A bound from hypervirial identities for a three-term power-law potential in four dimensions

A particle in four dimensions has H = −∇² + V with V = 4r² + 2r + 16/r (ħ²/2m = 1). E₀ is its lowest energy with angular momentum ℓ = 2. Bound E₀ from below using only the relations between the moments of an eigenstate.

Bounds are rounded outwards (lower ones down, upper ones up). Gaps and percentages come from the rounded numbers as printed.

Writing ψ = r²Yf(r), with Y a spherical harmonic, makes f a radial function in 8 dimensions, with ∇²f = f″ + 7f′/r and weight r⁷.

In an eigenstate the commutator of H with rⁿ⁺¹ d/dr averages to zero. Eliminating f′² by the equation of motion leaves E⟨rⁿ⟩ = ⟨rⁿV + rⁿ⁺¹V′/(2n + 2)⟩ − (n(n − 6)(n + 6)/(4(n + 1)))⟨rⁿ⁻²⟩. A combination of these reads E⟨w⟩ = ⟨wU⟩, and if its weight w(r) is positive then E ≥ inf U.

Here
  n = 1: E⟨r⟩ = ⟨6r³ + 5r²/2 + 12 + 35/(8r)⟩
The weight w = r gives wU = 6r³ + 5r²/2 + 12 + 35/(8r), and
  r²(U − 49/2) = 6r⁴ + 5r³/2 − 49r²/2 + 12r + 35/8 = r(r − 9/8)²(6r + 16) + (125/32)(r − 132/125)² + 19/1000 ≥ 0
so E₀ ≥ 49/2 = 24.5.

Upper bound. The mean energy of any trial state is at least E₀. The state f = e^(−a²r²/2) has ⟨rⁿ⁺²⟩/⟨rⁿ⟩ = (n + 8)/(2a²) and ⟨r⟩ = 35√π/(32a), and kinetic energy 4a². So ⟨H⟩ = 4a² + 16/a² + 35√π/(16a) + 5√π·a, which has a minimum near a = 1.25, and a = 5/4 gives E₀ ≤ 25/4 + 256/25 + 7√π/4 + 25√π/4 = 1649/100 + 8√π < 30.67.

So 24.50 ≤ E₀ ≤ 30.67, a gap of 68% of the height above the bottom of the well (9.06). Numerically (uncertified) E₀ ≈ 30.545. On the same scale the lower bound misses it by 67%, and the upper by 1.4%.